Cutting planes from counting electrons and coupling spins: 6 electrons in 6 orbitals of diazomethane with its C–H4 and C–H5 bonds stretched to 2.00 Å

Diazomethane (CH₂N₂, SMILES C=[N+]=[N-], with its heavy atoms numbered from the left), with its C–H4 and C–H5 bonds stretched from 1.07 to 2.00 Å. Bond lengths in Å: C–N2 1.25; N2–N3 1.13. We keep 6 electrons in 6 delocalized RHF/cc-pVDZ orbitals, named by their main parts, and freeze the other 16. Filled in the mean field: 1 = σ(H4–C–H5), 2 = π(C–N2), 3 = σ′(H4–C–H5). Empty: 4 = σ*(C–H4) + σ*(C–H5), 5 = σ*(C–H4) − σ*(C–H5), 6 = π*(C–N2–N3).

H = Σ h_pq E_pq + ½ Σ (pq|rs)(E_pq E_rs − δ_qr E_ps), where E_pq = a_p†a_q + b_p†b_q, and a and b annihilate up and down electrons. Our bounds are for this finite model, defined by these rounded integrals, with h_pq = h_qp, (pq|rs) = (qp|rs) = (rs|pq) and all others zero. All energies are in millihartree.
h11 = −2422, h22 = −2304, h33 = −1903, h44 = −1803, h55 = −2017, h66 = −1700, h14 = −363, h26 = −227, h35 = −347
(11|11) = 486, (11|22) = 378, (11|33) = 352, (11|44) = 380, (11|55) = 437, (11|66) = 332, (22|22) = 512, (22|33) = 286, (22|44) = 283, (22|55) = 401, (22|66) = 469, (33|33) = 338, (33|44) = 353, (33|55) = 358, (33|66) = 258, (44|44) = 397, (44|55) = 371, (44|66) = 253, (55|55) = 473, (55|66) = 354, (66|66) = 503
(12|12) = 34, (13|13) = 85, (14|14) = 99, (15|15) = 54, (16|16) = 30, (23|23) = 6, (24|24) = 11, (25|25) = 13, (26|26) = 126, (34|34) = 112, (35|35) = 94, (36|36) = 4, (45|45) = 99, (46|46) = 12, (56|56) = 10
(11|14) = 110, (11|26) = 94, (11|35) = 79, (22|14) = 97, (22|26) = −7, (22|35) = 104, (33|14) = 5, (33|26) = 41, (33|35) = 5, (44|14) = 9, (44|26) = 55, (44|35) = −16, (55|14) = 78, (55|26) = 68, (55|35) = 85, (66|14) = 82, (66|26) = −58, (66|35) = 88
(12|16) = 31, (12|24) = 18, (12|46) = 19, (13|15) = 17, (13|34) = −68, (13|45) = 84, (14|26) = 40, (14|35) = 82, (15|34) = 39, (15|45) = 3, (16|24) = 17, (16|46) = 19, (23|25) = 8, (23|36) = 4, (23|56) = 6, (24|46) = 11, (25|36) = 6, (25|56) = 9, (26|35) = 26, (34|45) = −87, (36|56) = 5

How far can a lower bound on the energy E of the lowest singlet be raised by linear inequalities that can be derived by hand, with no new matrix conditions? The variational 2-RDM (two-electron reduced density matrix) lower bound, or bootstrap, is a semidefinite program. Its unknowns are the one- and two-body moments (expectation values), and it minimizes ⟨H⟩ under conditions that the true state meets. The moments that it finds, the minimizer, need not be those of any state. They can be taken real, and averaged over spin rotations and the changes of orbitals' signs that leave H unchanged. We start with the sum rules ⟨N⟩ = 6, ⟨E_pq N⟩ = 6⟨E_pq⟩ and ⟨S²⟩ = 0, and with ⟨O†O⟩ ≥ 0 for every O that removes two electrons (the P condition), adds two (Q) or moves one (G). At each step we try several further conditions, and keep the cheapest that gains at least two thirds as much as the best.

For orbital 1, say, α1 = a1†a1, β1 = b1†b1, α1′ = 1 − α1, n1 = E11, m1 = 2 − n1, S1 is its spin, and z1, s1 and d1 project on zero, single and double occupation. A configuration lists the number of electrons in each orbital. The upper bound comes from a trial state, here the lowest singlet eigenvector, at −8224.350. Its main configurations, with their weights rounded down, are 222000 81.6%, 220200 7.8%, 121110 5.3%, 202002 1.4%, 022200 0.87%, 220020 0.66%. Numbers are computed in floating point unless they are called proved. Proved bounds are rounded outwards. Unproved energies and gains can be off by 1 in their last digit, as we round them so that they add up. Working uses the printed numbers, an expectation value given without working uses the unrounded moments, and a 0 may be a small number rounded.

Step 1. P, Q and G give −8233.660, which leaves a gap of 9.310. We show a few of the moments, rounded, in units of 10⁻⁴. We mostly pick ones that differ a lot from the trial state's, or that a test below depends on.
moment | meaning | trial state | minimizer
d5 | orbital 5 doubly occupied | 153 | 280
d6 | π*(C–N2–N3) doubly occupied | 182 | 244
m1m2 | holes in σ(H4–C–H5) times holes in π(C–N2) | 96 | 516
m1n6 | holes in σ(H4–C–H5) times electrons in π*(C–N2–N3) | 108 | 532
S1·S5 | spin correlation of σ(H4–C–H5) and orbital 5 | 115 | 163
S4·S6 | spin correlation of orbital 4 and π*(C–N2–N3) | −38 | −85
E61E42 | electrons from σ(H4–C–H5) to π*(C–N2–N3) and from π(C–N2) to orbital 4 | −588 | −1235
Against the trial state, the minimizer changes the terms of H that move no electrons by +7.11. Among the others, it saves most on moving two electrons from σ(H4–C–H5) and π(C–N2) to orbital 4 and π*(C–N2–N3) (−4.82), then a pair from σ(H4–C–H5) to orbital 5 (−3.86), then a pair from σ′(H4–C–H5) to orbital 4 (−2.80).
With K = n4 + n5 + n6 electrons excited, ⟨K(K − 1)⟩/⟨K⟩ would be 1 for double excitations alone. It is 1.15 in the trial state and 1.49 in the minimizer, whose excitations come in larger bunches.

To find the numbered tests, we scan thousands of simple inequalities at the minimizer, and pick a few that it breaks, favouring short ones with a large estimated gain. For contrast, we sometimes add one that it meets.

(1) The spin of σ(H4–C–H5) can couple to orbital 5 only while that holds one electron, and S1·S5 is −¾ in a singlet and ¼ in a triplet. So S1·S5 ≤ ¼ s5.
⟨¼ s5 − S1·S5⟩ = ¼(385) − 163 ≈ −67, which is impossible. The trial state gives 26.7. Mixing in 67/93.7 ≈ 72% of the trial state would repair it, so alone it can close at most that much of the gap.

(2) X = α4 + α6 − β6 takes integer values, so X(X − 1) ≥ 0.
⟨½X(X − 1)⟩ = ⟨β6 + α4α6 − α4β6 − α6β6⟩ = 258 + 47 − 104 − 244 = −43, which is impossible. The trial state gives 12.9. So alone it can close at most 43/55.9 ≈ 77% of the gap.

(3) The spin of orbital 5 can't pair fully with σ′(H4–C–H5) and orbital 4 at once. They have spin j ≤ 1, and its product with a spin ½ is at least −(j + 1)/2. So S5·(S3 + S4) ≥ −s5.
⟨s5 + S3·S5 + S4·S5⟩ = 385 + (−228) + (−314) = −157, which is impossible. The trial state gives 39. So alone it can close at most 157/196 ≈ 80% of the gap.

A condition's cost is its number of Lagrange multipliers: one for an equation or inequality, and r(r + 1)/2 for each spin block with r rows, which makes 2034 for P, Q and G. Its gain is the rise in the bound when we add it and solve again.
condition | cost | gain
(1) alone | 1 | 0.521
(2) alone | 1 | 0.585
(3) alone | 1 | 0.605
(1), (2) and (3) | 3 | 1.003
(1) for every choice of orbitals | 30 | 0.944
(2) for every choice of orbitals | 30 | 0.591
(3) for every choice of orbitals | 60 | 1.034
We keep (1), (2) and (3), and the gap falls to 8.307.

Step 2.
moment | meaning | trial state | minimizer
d6 | π*(C–N2–N3) doubly occupied | 182 | 236
z1 | σ(H4–C–H5) empty | 170 | 264
m2n5 | holes in π(C–N2) times electrons in orbital 5 | 63 | 489
m2n6 | holes in π(C–N2) times electrons in π*(C–N2–N3) | 792 | 1006
E43² | a pair from σ′(H4–C–H5) to orbital 4 | −5247 | −5562
⟨K(K − 1)⟩/⟨K⟩ is 1.44, against 1.15 in the trial state.

(4) X = α2′ + β4 − α6 takes integer values, so X(X − 1) ≥ 0.
⟨½X(X − 1)⟩ = ⟨α6 + α2′β4 − α2′α6 − β4α6⟩ = 258 + 37 − 256 − 87 = −48, which is impossible. The trial state gives 8.

(5) W = S4·S6 − S1·S6 vanishes unless π*(C–N2–N3) has an unpaired electron. If only orbital 4 has one too, W ≥ −¾, and if only 1 has, W ≥ −¼. If both have, W is 0 in the quartet and ±½√3 in the doublets. So, rounding down, W ≥ −⅞ s6.
⟨⅞ s6 + S4·S6 − S1·S6⟩ = ⅞(45) + (−34) − 56 ≈ −51, which is impossible. The trial state gives 28.2. So alone it can close at most 51/79.2 ≈ 64% of the gap.

(6) Let F be the part of H on σ′(H4–C–H5) and orbital 4, with the mean field of electrons outside (2 in orbital 1, 2 in orbital 2), which makes h33 = −718, h44 = −587 and h34 = 0.
Diagonalizing it for each number of electrons and spin that can occur there, and rounding down to eighths, shows that F is at least: (0, 0) 0, (1, ½) −718, (2, 0) −1133.25, (2, 1) −1064, (3, ½) −1091, (4, 0) −687.
With X = n3 + n4 − 2 and T = S3 + S4, it follows that F ≥ L = −1134 − 178 X + 194 X² + 35 T². This is a subsystem constraint.
As plain numbers, the minimizer has ⟨F⟩ = −1118.49, ⟨X⟩ = 0.0054, ⟨X²⟩ = 0.0579 and ⟨T²⟩ = 0.1098, so ⟨F − L⟩ = −1118.49 + 1134 + 178(0.0054) − 194(0.0579) − 35(0.1098) ≈ 1.4, so it holds. The trial state gives 2.42.

(7) The spin of σ(H4–C–H5) can't pair fully with σ′(H4–C–H5) and orbital 4 at once. They have spin j ≤ 1. So S1·(S3 + S4) ≥ −s1.
⟨s1 + S1·S3 + S1·S4⟩ = 475 + (−314) + (−202) = −41, which is impossible. The trial state gives 79. So alone it can close at most 41/120 ≈ 34% of the gap.

condition | cost | gain
(4) alone | 1 | 0.227
(5) alone | 1 | 0.200
(7) alone | 1 | 0.030
(4), (5) and (7) | 3 | 0.396
(4) for every choice of orbitals | 60 | 0.276
(7) for every choice of orbitals | 60 | 0.120
(5) for every choice of orbitals | 120 | 0.313
We keep (4), (5) and (7), and the gap falls to 7.911.

Step 3.
moment | meaning | trial state | minimizer
d5 | orbital 5 doubly occupied | 153 | 213
m2n5 | holes in π(C–N2) times electrons in orbital 5 | 63 | 370
m3n4 | holes in σ′(H4–C–H5) times electrons in orbital 4 | 3929 | 4267
n5n6 | electrons in orbital 5 times electrons in π*(C–N2–N3) | 60 | 313
E43² | a pair from σ′(H4–C–H5) to orbital 4 | −5247 | −5578
⟨K(K − 1)⟩/⟨K⟩ is 1.41, against 1.15 in the trial state.

(8) W = 3 S4·S5 − 5 S1·S5 vanishes unless orbital 5 has an unpaired electron. If only orbital 4 has one too, W ≥ −9/4, and if only 1 has, W ≥ −5/4. If both have, W is −½ in the quartet and −3 or 4 in the doublets. So W ≥ −3 s5.
⟨3 s5 + 3 S4·S5 − 5 S1·S5⟩ = 3(542) + 3(−351) − 5(136) = −107, which is impossible. The trial state gives 67. So alone it can close at most 107/174 ≈ 61% of the gap.

(9) X = α4 + α5 − α3′ takes integer values, so X(X − 1) ≥ 0.
⟨½X(X − 1)⟩ = ⟨α3′ − α3′α4 − α3′α5 + α4α5⟩ = 1262 − 1025 − 325 + 72 = −16, which is impossible. The trial state gives 4.3. So alone it can close at most 16/20.3 ≈ 79% of the gap.

A triangle inequality says that the probabilities of an occupation pattern on three spin orbitals and of its opposite have a nonnegative sum.
condition | cost | gain
(8) alone | 1 | 0.063
(9) alone | 1 | 0.030
(8) and (9) | 2 | 0.086
(9) for every choice of orbitals | 20 | 0.047
(8) for every choice of orbitals | 120 | 0.147
all triangle inequalities | 440 | 0.074
We keep (8) for every choice of orbitals, and the gap falls to 7.764.

One more scan finds no promising inequality that differs much from the earlier tests, so we stop.

Erdahl's T1 condition is ⟨O†O + OO†⟩ ≥ 0 for any sum O of products of three annihilators. The three-body terms cancel. T2 is like T1, but for products of a creator followed by two annihilators. T2′ extends T2 by letting each of its two squares add its own single annihilators, on any of the same orbitals, to O.
These three additions cost 126, and close 17% of the gap. Leaving out each addition in turn would lose 0.034, 0.139 and 0.147. For comparison, P, Q and G would leave 2.807 with all of T1 at a cost of 2695, or 0.244 with all of T2′ at a cost of 30201. On top of all of T2′, our inequalities would add next to nothing.

For the conditions that we kept, the Lagrange multipliers write H as a constant plus terms with nonnegative expectation values (a sum-of-squares certificate, too long to print). Rounding them and the trial state, checking in exact arithmetic and rounding the result outwards proves −8232.115 ≤ E ≤ −8224.350.
Evaluating the certificate in the trial state shows where the remaining gap is, rounded so as to add up: 1.160 in P, 1.133 in Q, 4.729 in G, 0.181 in (1), (2) and (3), 0.098 in (4), (5) and (7) and 0.463 in (8) for every choice of orbitals.